Which solvable potential comes closest to the Hellmann pseudopotential?

In the continuum in three dimensions, H = −½∇² + V(r) in atomic units, with V(r) = −1/r + 2e^(−2r)/r. With n radial nodes, bound the levels (n = 0, ℓ = 3), (n = 1, ℓ = 2), (n = 2, ℓ = 1) and (n = 0, ℓ = 6) by pointwise comparison with solvable potentials. Errors, in brackets, are relative to the binding energy.

Bounds are rounded outwards (lower ones down, upper ones up). Errors and the gap come from the printed numbers; errors marked "under" are worst cases, rounded up.

Let U be V plus the centrifugal term. If U − W ≥ c everywhere, min–max puts each level above c plus W's level, and U − W ≤ c puts it below. Each c is proved in interval arithmetic, for rounded parameters. Only some of the forms tried are listed. On each side the last is the best, leaving aside any that barely improves on a simpler one. Errors are measured from the middle of the node count's interval.

For n = 0, ℓ = 3, U = −1/r + 2e^(−2r)/r + 6/r², and a validated node count gives −0.031249683 < E < −0.031249682.
- The Coulomb form, W = ½[s(s − 1)/r² − b/r], has the level ½[−b²/(2n + 2s)²]. With s = 4 and b = 2: W = 6/r² − 1/r and U − W ≥ 0, tightest at r = ∞. Adding ½[−(2/8)²] ≈ −0.031250000 gives E ≥ −0.03125000 (0.0010%).
- From below, the search found no gain from moving s away from 4 in the Coulomb form.
- Kratzer, with s = 4.11 and b = 2.09: W = 6.39105/r² − 1.045/r and U − W ≤ 0.001295, tightest at r ≈ 17. Adding ½[−(2.09/8.22)²] ≈ −0.032324 gives E ≤ −0.03102 (0.73%).
The gap is 0.74%. This is how far the two best curves lie from U:
r | 7.9 | 12 | 17 | 24 | 32
probability inside r | 2% | 15% | 48% | 85% | 98%
Coulomb, below | 3×10⁻⁸ | 6×10⁻¹² | under 10⁻¹² | under 10⁻¹² | under 10⁻¹²
Kratzer, above | 0.001865 | 0.000261 | 0.000001 | 0.000099 | 0.000271

For n = 1, ℓ = 2, U = −1/r + 2e^(−2r)/r + 3/r², and a validated node count gives −0.0312203 < E < −0.0312202.
- Coulomb, with s = 3 and b = 2: W = 3/r² − 1/r and U − W ≥ 0, tightest at r = ∞. Adding ½[−(2/8)²] ≈ −0.0312500 gives E ≥ −0.031250 (0.095%).
- The pseudoharmonic form, W = ½[s(s − 1)/r² + b²r²], has the level ½[b(4n + 2s + 1)]. With s = 3.03 and b = 0.00601: W = 3.07545/r² + 0.00001806005r² and U − W ≤ −0.04966, tightest at r ≈ 30. Adding ½[0.00601·11.06] ≈ 0.03324 gives E ≤ −0.0164 (47%).
- Kratzer, with s = 3.16 and b = 2.1: W = 3.4128/r² − 1.05/r and U − W ≤ 0.001515, tightest at r ≈ 16. Adding ½[−(2.1/8.32)²] ≈ −0.031854 gives E ≤ −0.03033 (2.9%).

For n = 2, ℓ = 1, U = −1/r + 2e^(−2r)/r + 1/r², and a validated node count gives −0.030555 < E < −0.030554.
- Coulomb, with s = 2 and b = 2: W = 1/r² − 1/r and U − W ≥ 0, tightest at r = ∞. Adding ½[−(2/8)²] ≈ −0.031250 gives E ≥ −0.03125 (2.3%).
- Pseudoharmonic, with s = 2.05 and b = 0.0036: W = 1.07625/r² + 0.00000648r² and U − W ≤ −0.03527, tightest at r ≈ 43. Adding ½[0.0036·13.1] ≈ 0.02358 gives E ≤ −0.0116 (62%).
- Kratzer, with s = 2.24 and b = 2.08: W = 1.3888/r² − 1.04/r and U − W ≤ 0.00103, tightest at r ≈ 19. Adding ½[−(2.08/8.48)²] ≈ −0.03008 gives E ≤ −0.0290 (5.1%).

For n = 0, ℓ = 6, U = −1/r + 2e^(−2r)/r + 21/r², and a validated node count gives −0.0102040817 < E < −0.0102040816.
- Coulomb, with s = 7 and b = 2: W = 21/r² − 1/r and U − W ≥ 0, tightest at r = ∞. Adding ½[−(2/14)²] ≈ −0.010204081633 gives E ≥ −0.01020408164 (under 6×10⁻⁷%).
- Kratzer, with s = 7.06 and b = 2.03: W = 21.3918/r² − 1.015/r and U − W ≤ 0.0001436, tightest at r ≈ 52. Adding ½[−(2.03/14.12)²] ≈ −0.01033458 gives E ≤ −0.010190 (0.14%).

By these comparisons, the step from (n = 0, ℓ = 3) up to (n = 1, ℓ = 2) is between −0.0003 and 0.0010, which leaves their order open.